Temple's bound by hand for the lowest S level of charges −1, −1, +2 with masses 3, 1, 12

Particles 1, 2 and 3 have charges −1, −1, +2 and masses 3, 1, 12, and move in continuous space. With ħ = 1,
H = p₁²/6 + p₂²/2 + p₃²/24 − 2/r₁ − 2/r₂ + 1/r₁₂,
where r₁ and r₂ are measured from particle 3 and p₃ = −p₁ − p₂.
The S sector has L = 0 and even parity. Its continuum starts at E∞ = −4.8, the 1s energy of the pair (1, 3), whose reduced mass is 2.4. Enclose its lowest level E₁ with a single exponential, relative to the binding energy B = E∞ − E₁.

Bounds are rounded outwards (lower ones down, upper ones up). Gaps and the final percentages come from the printed numbers.

Removing the recoil. Particle 3's kinetic energy and a share of particle 1's attraction form a hydrogenic problem, so p₃²/24 − 0.4/r₁ ≥ −12 × 0.4²/2. That leaves an atom with a fixed centre:
H ≥ H′ = p₁²/6 + p₂²/2 − 1.6/r₁ − 2/r₂ + 1/r₁₂ − 0.96

The next level. Removing the positive term 1/r₁₂ lowers the first levels to −6.8 (1s1s), −5.3 (1s2s), −5.02222… (1s3s) and −4.925 (1s4s). On 1s1s, 1s2s and 1s3s, r₁₂ has the matrix D ≈ [0.82665, −0.26466, −0.11428; −0.26466, 3.0205, −0.91995; −0.11428, −0.91995, 6.7593], and by Cauchy–Schwarz 1/r₁₂ is at least the operator that is D⁻¹ on them and 0 elsewhere (Bazley's projection). Adding D⁻¹ to their energies gives [−5.54624, 0.12134, 0.03771; 0.12134, −4.94287, 0.05066; 0.03771, 0.05066, −4.86674], with eigenvalues −5.5708, −4.9554 and −4.8296. 1s4s and the higher states stay put, so, rounding down, E₂ ≥ −4.956. With no level in between, (H − E₁)(H + 4.956) ≥ 0, which is Temple's E₁ ≥ ⟨H⟩ − σ²/(−4.956 − ⟨H⟩) for a state with ⟨H⟩ < −4.956 and variance σ².

An uncorrelated function. Take φ = exp(−4.8r₁ − 0.3r₂), with θᵢ the angle at particle i:
Hφ/φ = −4.84875 − 1.675/r₂ + 1/r₁₂ − 0.12 cos θ₃.
Here ⟨1/r₂⟩ = 0.3, ⟨1/r₁₂⟩ = 1464/4913 and ⟨cos θ₃⟩ = 0, so ⟨H⟩ ≈ −4.84875 − 0.50250 + 0.29798 = −5.05327, which rounds up to −5.0532. Also ⟨1/r₁₂²⟩ ≈ 0.1742, ⟨1/r₂²⟩ = 0.18, ⟨1/(r₂r₁₂)⟩ = 1188/7225, ⟨cos² θ₃⟩ = 1/3 and ⟨cos θ₃/r₁₂⟩ = 384/24565. The covariances of 1/r₂, 1/r₁₂ and cos θ₃ are
[0.09000, 0.07503, 0; 0.07503, 0.08540, 0.01563; 0, 0.01563, 0.3333].
Weighted by the coefficients in Hφ/φ, the diagonal gives 0.2525 + 0.0854 + 0.0048 and the cross terms −0.2551, so σ² ≈ 0.0876. Subtracting 0.0876/0.0972 gives −5.955 ≤ E₁ ≤ −5.0532.

For scale, a separate calculation with 126 Hylleraas terms gives −5.33155 ≤ E₁ ≤ −5.33127, whose upper end gives B ≈ 0.531. These are several choices of exp(−αr₁ − βr₂ + γr₁₂), some tuned on a coarse grid:
choice | α, β, γ | E₁ ≤ | σ² | E₁ ≥ | gap/B
hydrogenic | 4.8, 24/13, 0 | −5.0453 | 1.77 | −24.9 | 37
tuned for ⟨H⟩ at γ = 0 | 4.7, 1.1, 0 | −5.3141 | 0.6069 | −7.009 | 3.2
tuned for Temple at γ = 0 | 4.8, 0.3, 0 | −5.0532 | 0.0876 | −5.955 | 1.7
tuned for ⟨H⟩ | 4.8, 1.1, 0.05 | −5.315 | 0.4903 | −6.681 | 2.6
tuned for Temple | 4.8, 0.3, 0 | −5.0532 | 0.0876 | −5.955 | 1.7
exact cusps | 4.8, 24/13, 0.75 | −5.1867 | 1.12 | −10.05 | 9.2

One more term, ψ = (1 + t f) exp(−4.8r₁ − 0.3r₂), with t chosen for the lower bound:
f | t | E₁ ≤ | σ² | E₁ ≥ | gap/B
r₁₂² | −0.0031 | −5.0743 | 0.0992 | −5.913 | 1.6
r₁r₂ cos θ₃ | 0.0073 | −5.0536 | 0.0851 | −5.926 | 1.6
The table leaves out f = r₁₂, (r₁ − r₂)², r₁r₂, r₁, r₂, r₂² and (r₁₂ − r₂), each of which removes under 3% of the lower bound's error. For f = r₁₂², in Lehmann's form, E₁ ≥ −4.956 + ‖(H + 4.956)ψ‖²/⟨ψ|H + 4.956|ψ⟩ ≈ −4.956 − (0.09709 + 2.056t + 216.1t²)/(0.09727 − 0.5730t − 212.8t²), which at t = −0.0031 is at least −5.913.

Measured from −5.33127, that function's upper bound is 48% of B higher and its lower bound 110% lower, against 280% without repulsion. Bazley's small matrix itself gives E₁ ≥ −5.571, which is 45% lower, and so beats every Temple bound from these one- and two-term functions.